Which occupied and virtual blocks of T1 and T2 matter: two C–C π bonds and one C–H σ bond of cis-hex-3-ene-1,5-diyne with its C6–H10 bond stretched to 1.75 Å

cis-hex-3-ene-1,5-diyne (C₆H₄, SMILES C#C/C=C\C#C, with its heavy atoms numbered from the left), with its C6–H10 bond stretched from 1.05 to 1.75 Å. Bond lengths in Å: C3–C4 1.34; C5–C6 1.20. We keep 6 electrons in 6 localized RHF/6-31G orbitals, and freeze the other 34. Filled in the mean field: 1 = σ(C6–H10), 2 = π(C3–C4), 3 = π(C5–C6). Empty: 4 = σ*(C6–H10), 5 = π*(C3–C4), 6 = π*(C5–C6).

H = Σ h_pq E_pq + ½ Σ (pq|rs)(E_pq E_rs − δ_qr E_ps), where E_pq = a_p†a_q + b_p†b_q, and a and b annihilate up and down electrons. Our bounds are for this finite model, defined by these rounded integrals, with h_pq = h_qp, (pq|rs) = (qp|rs) = (rs|pq) and all others zero. Repulsion integrals under 4 were replaced by their mean field. All energies are in millihartree.
h11 = −1976, h22 = −1552, h33 = −1945, h44 = −1595, h55 = −1231, h66 = −1608, h14 = −259, h23 = −51, h25 = 107, h26 = −77, h35 = −56, h36 = 81, h56 = 71
(11|11) = 530, (11|22) = 137, (11|33) = 326, (11|44) = 523, (11|55) = 139, (11|66) = 357, (22|22) = 437, (22|33) = 220, (22|44) = 130, (22|55) = 452, (22|66) = 227, (33|33) = 469, (33|44) = 305, (33|55) = 229, (33|66) = 478, (44|44) = 576, (44|55) = 132, (44|66) = 334, (55|55) = 490, (55|66) = 236, (66|66) = 511
(13|13) = 18, (14|14) = 166, (16|16) = 30, (23|23) = 8, (25|25) = 132, (26|26) = 14, (34|34) = 11, (35|35) = 14, (36|36) = 136, (46|46) = 20, (56|56) = 10
(11|14) = 37, (11|23) = −14, (11|25) = −16, (11|26) = 33, (11|35) = 30, (11|36) = −99, (11|56) = −9, (22|14) = 22, (22|23) = 10, (22|26) = −38, (22|35) = −35, (22|36) = 44, (22|56) = 8, (33|14) = 96, (33|23) = 5, (33|25) = −37, (33|26) = 39, (33|35) = 43, (33|36) = 8, (33|56) = 14, (44|14) = −27, (44|23) = −13, (44|25) = −15, (44|26) = 30, (44|35) = 28, (44|36) = −91, (44|56) = −8, (55|14) = 23, (55|23) = 11, (55|26) = −40, (55|35) = −39, (55|36) = 48, (55|56) = 11, (66|14) = 112, (66|23) = 5, (66|25) = −40, (66|26) = 41, (66|35) = 43, (66|56) = 15
(12|16) = 4, (13|16) = −21, (13|34) = 13, (13|46) = −17, (14|23) = −6, (14|25) = −5, (14|26) = 13, (14|35) = 12, (14|36) = −42, (14|56) = −4, (16|34) = −16, (16|46) = 24, (23|25) = −23, (23|36) = 23, (23|56) = 7, (25|26) = −6, (25|36) = −10, (25|56) = −27, (26|35) = 12, (26|36) = −6, (34|46) = −14, (35|36) = −4, (36|56) = 24

We want the energy E of the lowest singlet to within 0.5, using only some blocks of the three-index conditions. A block takes each factor from one class of the mean field's orbitals: occupied (o), {1,2,3}; virtual (v), {4,5,6}. The variational 2-RDM (two-electron reduced density matrix) lower bound, or bootstrap, is a semidefinite program. Its unknowns are the one- and two-body moments (expectation values), and it minimizes ⟨H⟩ under conditions that the true state meets. The moments that it finds, the minimizer, need not be those of any state. They can be taken real, and averaged over spin rotations and the changes of orbitals' signs that leave H unchanged. We start with the sum rules ⟨N⟩ = 6, ⟨E_pq N⟩ = 6⟨E_pq⟩ and ⟨S²⟩ = 0, and with ⟨O†O⟩ ≥ 0 for every O that removes two electrons (the P condition), adds two (Q) or moves one (G). At each step we try further conditions, shortlist them, and from that list keep the cheapest that meets the target, or else the cheapest that gains at least nine tenths as much as the best. A new block can be a matrix of its own, or share one with other blocks, which adds the entries between them. If it joins the last matrix that we kept, we count only the rise in cost.

For orbital 1, say, α1 = a1†a1, β1 = b1†b1, α1′ = 1 − α1, n1 = E11, m1 = 2 − n1, and z1 projects on zero occupation. A configuration lists the number of electrons in each orbital. The upper bound comes from a trial state, here the lowest singlet eigenvector, at −6923.52. Its main configurations, with their weights rounded down, are 222000 88.0%, 022200 4.3%, 202020 3.0%, 220002 2.4%, 121101 0.66%, 211011 0.29%. Numbers are computed in floating point unless they are called proved. Proved bounds are rounded outwards. Unproved energies and gains can be off by 1 in their last digit, as we round them so that they add up. Working uses the printed numbers, an expectation value given without working uses the unrounded moments, and a 0 may be a small number rounded.

Step 1. P, Q and G give −6929.19, which leaves a gap of 5.67. We show a few of the moments, rounded, in units of 10⁻⁴. We mostly pick ones that differ a lot from the trial state's, or that a test below depends on.
moment | meaning | trial state | minimizer
z1 | σ(C6–H10) empty | 476 | 524
m1n4 | holes in σ(C6–H10) times electrons in σ*(C6–H10) | 1993 | 2125
m1n6 | holes in σ(C6–H10) times electrons in π*(C5–C6) | 155 | 345
m2m3 | holes in π(C3–C4) times holes in π(C5–C6) | 83 | 358
m3n5 | holes in π(C5–C6) times electrons in π*(C3–C4) | 109 | 398
E63² | a pair from π(C5–C6) to π*(C5–C6) | −3184 | −3436
E13E64 | electrons from π(C5–C6) to σ(C6–H10) and from σ*(C6–H10) to π*(C5–C6) | 625 | 735
Against the trial state, the minimizer changes the terms of H that move no electrons by +6.4. Among the others, it saves most on moving a pair from π(C5–C6) to π*(C5–C6) (−3.4), then a pair from σ(C6–H10) to σ*(C6–H10) (−1.9), then a pair from σ(C6–H10) to π*(C5–C6) (−1.9).
With K = n4 + n5 + n6 electrons excited, ⟨K(K − 1)⟩/⟨K⟩ would be 1 for double excitations alone. It is 1.15 in the trial state and 1.64 in the minimizer, whose excitations come in larger bunches.

To find the numbered tests, we scan thousands of simple three-index inequalities at the minimizer, and pick a few that it breaks, favouring short ones with a large estimated gain.

Erdahl's T2 condition is ⟨O†O + OO†⟩ ≥ 0 for any sum O of products of a creator followed by two annihilators. The three-body terms cancel.
(1) This tests the amplitude for moving two electrons from π(C5–C6) and σ*(C6–H10) to σ(C6–H10) and π*(C5–C6) with the T2 operators u = b1†a1a4, v = b3†a1a6 and w = b3†a3a4, writing (u,v) for ⟨u†v + vu†⟩.
(u,u) = ⟨α1β1′α4 + α1′β1α4′⟩ = ⟨α1′ − α1′β1′ − α1′α4 + β1′α4⟩ = 542 − 524 − 541 + 521 = −2, which is already impossible
(v,v) = ⟨α1β3′α6 + α1′β3α6′⟩ = ⟨α1′ − α1′β3′ − α1′α6 + β3′α6⟩ = 542 − 89 − 82 + 349 = 720
(w,w) = ⟨α3β3′α4 + α3′β3α4′⟩ = ⟨α3′ − α3′β3′ − α3′α4 + β3′α4⟩ = 371 − 339 − 79 + 84 = 37
(u,v) = ⟨−a6†b1†b3a4⟩ = −182
(u,w) = ⟨−a1†b3†b1a3⟩ = −10
(v,w) = ⟨a1†a6†a4a3⟩ = 186
For O = 3u + v − w, (O,O) = 9(−2) + 720 + 37 + 6(−182) − 6(−10) − 2(186) = −665, which is impossible. The trial state gives 79.

T1 is like T2, but for products of three annihilators.
(2) This tests the amplitude for moving two electrons from π(C5–C6) and σ*(C6–H10) to σ(C6–H10) and π*(C5–C6) with the T1 operators u = a1a4b6, v = a1b4a6 and w = a3a4b4.
(u,u) = ⟨α1α4β6 + α1′α4′β6′⟩ = ⟨α1′ − α1′α4 − α1′β6 + α4β6⟩ = 542 − 541 − 91 + 91 = 1
(v,v) = ⟨α1β4α6 + α1′β4′α6′⟩ = ⟨α1′ − α1′β4 − α1′α6 + β4α6⟩ = 542 − 521 − 82 + 91 = 30
(w,w) = ⟨α3α4β4 + α3′α4′β4′⟩ = ⟨α3′ − α3′α4 − α3′β4 + α4β4⟩ = 371 − 79 − 84 + 517 = 725
(u,v) = ⟨−a4†b6†b4a6⟩ = −17
(u,w) = ⟨a1†b6†b4a3⟩ = 182
(v,w) = ⟨−a1†a6†a4a3⟩ = −186
For O = 3u − v − w, (O,O) = 9(1) + 30 + 725 − 6(−17) − 6(182) + 2(−186) = −598, which is impossible. The trial state gives 64.

A condition's cost is its number of Lagrange multipliers: one for an equation or inequality, and r(r + 1)/2 for each spin block with r rows, which makes 2034 for P, Q and G. Its least eigenvalue is that of its matrix at the current minimizer, in the moments' units, with a row for each distinct product of operators. Its gain is the rise in the bound when we add it and solve again.
condition | cost | least eigenvalue | gain
T1 on ooo | 37 | 8910 | 0.00
T1 on oov | 423 | −66 | 2.26
T1 on ovv | 423 | −71 | 2.67
T1 on vvv | 37 | 8910 | 0.00
T2 on o†oo | 423 | −3.5 | 0.00
T2 on o†ov | 1863 | −100 | 2.38
T2 on o†vv | 423 | 8895 | 0.00
T2 on v†oo | 423 | 8891 | 0.00
T2 on v†ov | 1863 | −95 | 2.10
T2 on v†vv | 423 | 1.7 | 0.00
We keep T1 on ovv, and the gap falls to 3.00.

Step 2.
moment | meaning | trial state | minimizer
m2n4 | holes in π(C3–C4) times electrons in σ*(C6–H10) | 84 | 401
m3n4 | holes in π(C5–C6) times electrons in σ*(C6–H10) | 147 | 322
n4n5 | electrons in σ*(C6–H10) times electrons in π*(C3–C4) | 84 | 377
E41E63 | electrons from σ(C6–H10) to σ*(C6–H10) and from π(C5–C6) to π*(C5–C6) | 836 | 1028
E61E46 | electrons from σ(C6–H10) to π*(C5–C6) and from π*(C5–C6) to σ*(C6–H10) | 1 | −77
⟨K(K − 1)⟩/⟨K⟩ is 1.56, against 1.15 in the trial state.

(3) This tests the amplitude for moving two electrons from π(C5–C6) and σ*(C6–H10) to σ(C6–H10) and π*(C5–C6) with the T1 operators u = a1b3a4, v = b1a3a4 and w = a1b1a6.
(u,u) = ⟨α1β3α4 + α1′β3′α4′⟩ = ⟨α4 + α1′β3′ − α1′α4 − β3′α4⟩ = 559 + 77 − 528 − 83 = 25
(v,v) = ⟨β1α3α4 + β1′α3′α4′⟩ = ⟨α4 + β1′α3′ − β1′α4 − α3′α4⟩ = 559 + 77 − 513 − 79 = 44
(w,w) = ⟨α1β1α6 + α1′β1′α6′⟩ = ⟨α6 + α1′β1′ − α1′α6 − β1′α6⟩ = 366 + 498 − 64 − 68 = 732
(u,v) = ⟨−a1†b3†b1a3⟩ = −24
(u,w) = ⟨a6†b1†b3a4⟩ = 167
(v,w) = ⟨−a1†a6†a4a3⟩ = −180
For O = 5u − 3v − 2w, (O,O) = 25(25) + 9(44) + 4(732) − 30(−24) − 20(167) + 12(−180) = −831, which is impossible. The trial state gives 360.

(4) This tests the amplitude for moving two electrons from π(C5–C6) and σ*(C6–H10) to σ(C6–H10) and π*(C5–C6) with the T2 operators u = b4†a1a4, v = b6†a4a6 and w = b6†a3a4.
(u,u) = ⟨α1α4β4′ + α1′α4′β4⟩ = ⟨α4 − α1′α4 + α1′β4 − α4β4⟩ = 559 − 528 + 513 − 504 = 40
(v,v) = ⟨α4α6β6′ + α4′α6′β6⟩ = ⟨β6 + α4α6 − α4β6 − α6β6⟩ = 366 + 56 − 96 − 299 = 27
(w,w) = ⟨α3α4β6′ + α3′α4′β6⟩ = ⟨α4 − α3′α4 + α3′β6 − α4β6⟩ = 559 − 79 + 326 − 96 = 710
(u,v) = ⟨a6†b4†b6a1⟩ = −37
(u,w) = ⟨−a1†b6†b4a3⟩ = −167
(v,w) = ⟨−a6†a3α4 + a6†a3β6⟩ = −(−7) + 15 = 22
For O = 5u + 3v + w, (O,O) = 25(40) + 9(27) + 710 + 30(−37) + 10(−167) + 6(22) = −695, which is impossible. The trial state gives 275.

From here on we list a block on its own only if its least eigenvalue is negative, and among the six lowest for single blocks. We try only a few shared matrices: up to five that add a block to the last matrix that we kept and, from step 3, up to two that pair new blocks of the other type, T1 or T2. Where there are more to choose from, we compare their least eigenvalues, and favour low ones. We solve with 12 conditions, and list 6.
condition | cost | least eigenvalue | gain
T1 on oov | 423 | −27 | 0.21
T2 on o†ov | 1863 | −29 | 0.23
T2 on v†ov | 1863 | −18 | 0.20
T1 on ovv and ooo in one matrix | 262 | −23 | 0.44
T1 on ovv and oov in one matrix | 1233 | −58 | 1.28
T1 on ovv and vvv in one matrix | 262 | −13 | 0.09
The last addition has cut the gain of T1 on oov from 2.26 to 0.21. We keep T1 on ovv and oov in one matrix, and the gap falls to 1.72.

Step 3.
moment | meaning | trial state | minimizer
m2m3 | holes in π(C3–C4) times holes in π(C5–C6) | 83 | 163
m2n4 | holes in π(C3–C4) times electrons in σ*(C6–H10) | 84 | 177
n4n5 | electrons in σ*(C6–H10) times electrons in π*(C3–C4) | 84 | 171
E63² | a pair from π(C5–C6) to π*(C5–C6) | −3184 | −3222
E41E63 | electrons from σ(C6–H10) to σ*(C6–H10) and from π(C5–C6) to π*(C5–C6) | 836 | 975

We solve with 12 conditions, and list 6.
condition | cost | least eigenvalue | gain
T2 on o†ov | 1863 | −11 | 0.07
T2 on v†ov | 1863 | −10 | 0.08
T1 on ovv, oov and ooo in one matrix | 487 | −13 | 0.41
T1 on ovv, oov and vvv in one matrix | 487 | −12 | 0.41
T2 on o†vv and v†ov in one matrix | 3987 | −19 | 0.33
T2 on o†ov and v†vv in one matrix | 3987 | −16 | 0.32
We keep T1 on ovv, oov and ooo in one matrix, and the gap falls to 1.31.

Step 4.
moment | meaning | trial state | minimizer
m1m2 | holes in σ(C6–H10) times holes in π(C3–C4) | 84 | 207
m2n4 | holes in π(C3–C4) times electrons in σ*(C6–H10) | 84 | 227
n4n5 | electrons in σ*(C6–H10) times electrons in π*(C3–C4) | 84 | 217
E41E62 | electrons from σ(C6–H10) to σ*(C6–H10) and from π(C3–C4) to π*(C5–C6) | −325 | −513
E41E63 | electrons from σ(C6–H10) to σ*(C6–H10) and from π(C5–C6) to π*(C5–C6) | 836 | 951
Against the trial state, the minimizer changes the terms of H that move no electrons by +1.90. Among the others, it saves most on moving two electrons from σ(C6–H10) and π(C5–C6) to σ*(C6–H10) and π*(C5–C6) (−1.08), then two electrons from σ(C6–H10) and π(C3–C4) to σ*(C6–H10) and π*(C5–C6) (−0.49), then two electrons from π(C3–C4) and π(C5–C6) to π*(C3–C4) and π*(C5–C6) (−0.43).

We solve with 10 conditions, and list 5.
condition | cost | least eigenvalue | gain
T2 on o†ov | 1863 | −8.8 | 0.05
T2 on v†ov | 1863 | −8.9 | 0.07
T1 on ovv, oov, ooo and vvv in one matrix | 552 | −5.8 | 0.23
T2 on o†ov and v†ov in one matrix | 7371 | −13 | 0.20
T2 on o†ov and v†vv in one matrix | 3987 | −12 | 0.16
We keep T1 on ovv, oov, ooo and vvv in one matrix, and the gap falls to 1.08.

Step 5.
moment | meaning | trial state | minimizer
m1m2 | holes in σ(C6–H10) times holes in π(C3–C4) | 84 | 193
m2n4 | holes in π(C3–C4) times electrons in σ*(C6–H10) | 84 | 206
n4n5 | electrons in σ*(C6–H10) times electrons in π*(C3–C4) | 84 | 200
E41E63 | electrons from σ(C6–H10) to σ*(C6–H10) and from π(C5–C6) to π*(C5–C6) | 836 | 937
E62E53 | electrons from π(C3–C4) to π*(C5–C6) and from π(C5–C6) to π*(C3–C4) | −1078 | −1201

We solve with 8 conditions, and list 4.
condition | cost | least eigenvalue | gain
T2 on o†ov | 1863 | −9.8 | 0.07
T2 on v†ov | 1863 | −9.0 | 0.08
T2 on o†ov and v†ov in one matrix | 7371 | −13 | 0.20
T2 on o†ov and v†vv in one matrix | 3987 | −12 | 0.12
We keep T2 on o†ov and v†ov in one matrix, and the gap falls to 0.88.

Step 6.
moment | meaning | trial state | minimizer
m1m2 | holes in σ(C6–H10) times holes in π(C3–C4) | 84 | 39
m1n5 | holes in σ(C6–H10) times electrons in π*(C3–C4) | 84 | 41
n4n5 | electrons in σ*(C6–H10) times electrons in π*(C3–C4) | 84 | 49
E41E63 | electrons from σ(C6–H10) to σ*(C6–H10) and from π(C5–C6) to π*(C5–C6) | 836 | 923
E62E53 | electrons from π(C3–C4) to π*(C5–C6) and from π(C5–C6) to π*(C3–C4) | −1078 | −1169

We solve with 8 conditions, and list 4.
condition | cost | least eigenvalue | gain
T2 on o†ov, v†ov and o†oo in one matrix | 3825 | −3.6 | 0.10
T2 on o†ov, v†ov and o†vv in one matrix | 3825 | −3.4 | 0.12
T2 on o†ov, v†ov and v†oo in one matrix | 3825 | −1.8 | 0.06
T2 on o†ov, v†ov and v†vv in one matrix | 3825 | −2.4 | 0.08
We keep T2 on o†ov, v†ov and o†vv in one matrix, and the gap falls to 0.76.

Step 7.
moment | meaning | trial state | minimizer
m2m3 | holes in π(C3–C4) times holes in π(C5–C6) | 83 | 120
m3n5 | holes in π(C5–C6) times electrons in π*(C3–C4) | 109 | 146
n5n6 | electrons in π*(C3–C4) times electrons in π*(C5–C6) | 99 | 134
E41E62 | electrons from σ(C6–H10) to σ*(C6–H10) and from π(C3–C4) to π*(C5–C6) | −325 | −454
E41E63 | electrons from σ(C6–H10) to σ*(C6–H10) and from π(C5–C6) to π*(C5–C6) | 836 | 908
Against the trial state, the minimizer changes the terms of H that move no electrons by +1.47. Among the others, it saves most on moving two electrons from σ(C6–H10) and π(C5–C6) to σ*(C6–H10) and π*(C5–C6) (−0.67), then two electrons from σ(C6–H10) and π(C3–C4) to σ*(C6–H10) and π*(C5–C6) (−0.34), then two electrons from σ(C6–H10) and π(C5–C6) to σ*(C6–H10) and π*(C3–C4) (−0.25).

We solve with 6 conditions, and list 3.
condition | cost | least eigenvalue | gain
T2 on o†ov, v†ov, o†vv and o†oo in one matrix | 4635 | −5.8 | 0.28
T2 on o†ov, v†ov, o†vv and v†oo in one matrix | 4635 | −2.0 | 0.07
T2 on o†ov, v†ov, o†vv and v†vv in one matrix | 4635 | −3.4 | 0.13
We keep T2 on o†ov, v†ov, o†vv and o†oo in one matrix, and the gap falls to 0.48.

T2′ extends T2 by letting each of its two squares add its own single annihilators, on any of the same orbitals, to O.
These seven additions cost 18526, and meet the target. Leaving out each matrix in turn would lose 0.13 and 0.60. For comparison, P, Q and G would leave 1.08 with all of T1 at a cost of 2695, or 0.17 with all of T2′ at a cost of 30201.

For the conditions that we kept, the Lagrange multipliers write H as a constant plus terms with nonnegative expectation values (a sum-of-squares certificate, too long to print). Rounding them and the trial state, checking in exact arithmetic and rounding the result outwards proves −6924.00 ≤ E ≤ −6923.52.
Evaluating the certificate in the trial state shows where the remaining gap is, rounded so as to add up: 0.06 in P, 0.02 in Q, 0.15 in G, 0.05 in T1 on ovv, oov, ooo and vvv in one matrix and 0.20 in T2 on o†ov, v†ov, o†vv and o†oo in one matrix.